Bose–Bose mixture on the two-leg ladder at filling 3/4 + 1/4

Each site of the infinite two-leg ladder holds any number of bosons a and b, with n = n_a + n_b. A site has 2 leg bonds and 1 rung bond.
H = −Σ_leg K_ij − Σ_rung K_ij + Σ u_i, with K_ij = a_i†a_j + b_i†b_j + h.c. and u = 3n_a(n_a − 1) + 3n_b(n_b − 1) + 12n_a n_b.
Bound e, the lowest energy per site at mean density ⟨n_a⟩ = 3/4 and ⟨n_b⟩ = 1/4.

Bounds and percentage ranges are rounded outwards (lower ends down, upper ends up). Gaps and other percentages come from the printed numbers.

Anderson's bound writes H as a sum of overlapping cluster Hamiltonians h, each at least its lowest level. Single bonds need no chemical potential here. Each h conserves N = Σ n, so small N can be diagonalized (levels at or near the minimum are rounded down, to certified floors). For the tail of large N, h is bounded by a sum of one-site floors, since ±K_ij ≤ n_i + n_j, and minimizing over the composition gives u ≥ 3n² − 3n.
A leg bond has h = −K₁₂ + (1/3)(u₁ + u₂). On |a, a⟩, |a², 0⟩ (symmetrized) it is [0, −2; −2, 2]. For N = 0…2 the lowest levels, with their (N_a, N_b), are 0, −1 (1, 0), −1.2361 (2, 0). For whole n the floor is n² − 2n ≥ n − 2 on each end, so h ≥ N − 4, which is at least −1 from N = 3 on.
A rung bond has the same h as a leg bond.
So e ≥ −1.2361 + 1/2 × (−1.2361) ≥ −1.855.

For the star of bonds around a site, let h be 0.63u − 0.79n at the centre, plus the mean of 0.25u + 0.13n − K over its 2 leg neighbours, plus 0.12u + 0.06n − 0.5K for its rung neighbour. For N = 0…7 the lowest levels, with their (N_a, N_b), are 0, −1.329 (1, 0), −1.806 (2, 0), −2.043 (3, 0), −2.0643 (4, 0), −1.832 (5, 0), −1.362 (6, 0), −0.664 (7, 0). For whole n the floor is 1.89n² − 4.18n ≥ n − 3.29 on the centre, 0.375n² − 0.81n ≥ n − 2.12 on each of 2 tips and 0.36n² − 0.8n ≥ n − 2.16 on one tip, so h ≥ N − 9.69, which is at least −1.69 from N = 8 on. The stars add up to H with u replaced by u − 0.6n, so e ≥ 0.6 − 2.0643 ≥ −1.465.

Trial states bound e from above. The best Gutzwiller product of one-site states that was found without phase separation has probabilities P(0), P(1), … ≈ 0.172, 0.665, 0.156, 0.007, <0.001, … with |⟨a⟩| = 0.74 and |⟨b⟩| = 0.39. From its unrounded amplitudes, on-site energy 1.229 and hopping −2.083 give e ≤ −0.854. Products of clusters of 2 sites, holding all the rung bonds, give −0.904. Matrix-product states of bond dimension 2, 4 and 8 give −0.962, −1.220 and −1.224. Separating the species, each at density 1, in a matrix-product state, gives 3/4 × (−1.280) + 1/4 × (−1.280), or e ≤ −1.280.

In the table, a cluster's bonds first have equal weights within a class, each with its share of its ends. Then each u, n_a, n_b and bond gets its own weight. The chemical potential is optimized for every entry. Sectors up to the listed N (lower for a row's smaller clusters) are certified one by one, on symmetric states, which hold the lowest level by Perron–Frobenius. Gaps from the reweighted bounds to −1.280 are relative to T = 2.42, the size of the hopping energy in the phase-separated state.
clusters | sites | N ≤ | states in the largest sector | e ≥ (equal) | e ≥ (reweighted) | gap | seconds
bonds | 2, 2 | 18 | 50 | −1.855 | −1.855 | 24% | 2
pairs of adjacent bonds of one class + rung bonds | 3, 2 | 6 | 52 | −1.690 | −1.673 | 16% | 0.4
stars | 4 | 8 | 653 | −1.480 | −1.465 | 7.6% | 2
4-rings | 4 | 8 | 313 | −1.512 | −1.512 | 9.6% | 0.6

Once averaged over the lattice's symmetries, a state has the same ⟨n⟩, ⟨u⟩ and ⟨K⟩ throughout each class, and reweighting exploits that. The optimum of the equally weighted stars has these uncertified averages:
part | averages | its best share of the class's u or K
α: 1 site of degree 3 | ⟨n⟩ = 1.00, ⟨u⟩ = 1.13 | 0.63
β: 2 sites of degree 1 | ⟨n⟩ = 1.00, ⟨u⟩ = 0.91 | 0.25
γ: 1 site of degree 1 | ⟨n⟩ = 1.00, ⟨u⟩ = 0.91 | 0.12
2 leg bonds α–β | ⟨K⟩ = 1.67 | 1.00
1 rung bond α–γ | ⟨K⟩ = 1.67 | 1.00
After reweighting, ⟨u⟩ = 1.05 on sites, ⟨K⟩ = 1.67 on leg bonds and ⟨K⟩ = 1.67 on rung bonds. Leaving the weights of n or of u unoptimized gives −1.469 or −1.480. With all weights free, also making equivalent sites agree on every P(n) up to n = 4 adds nothing visible. At the reweighted optimum (−1.465) the 4-site cluster has N = 4. Thus −1.465 ≤ e ≤ −1.280, and the Gutzwiller bound is too high by 17% to 26% of T.

With the hopping scaled by s, using reweighted stars:
s | e ≥ | Gutzwiller e ≤
1/4 | −0.081 | 0.000
1/2 | −0.377 | −0.046
3/4 | −0.868 | −0.376
5/4 | −2.112 | −1.404
3/2 | −2.788 | −1.999
2 | −4.187 | −3.267
As e is concave in s, the true hopping energy at s = 1 is at least (−4.187 + 1.28)/1 = −2.907 and at most (−1.28 + 0.377)/0.5 = −1.806.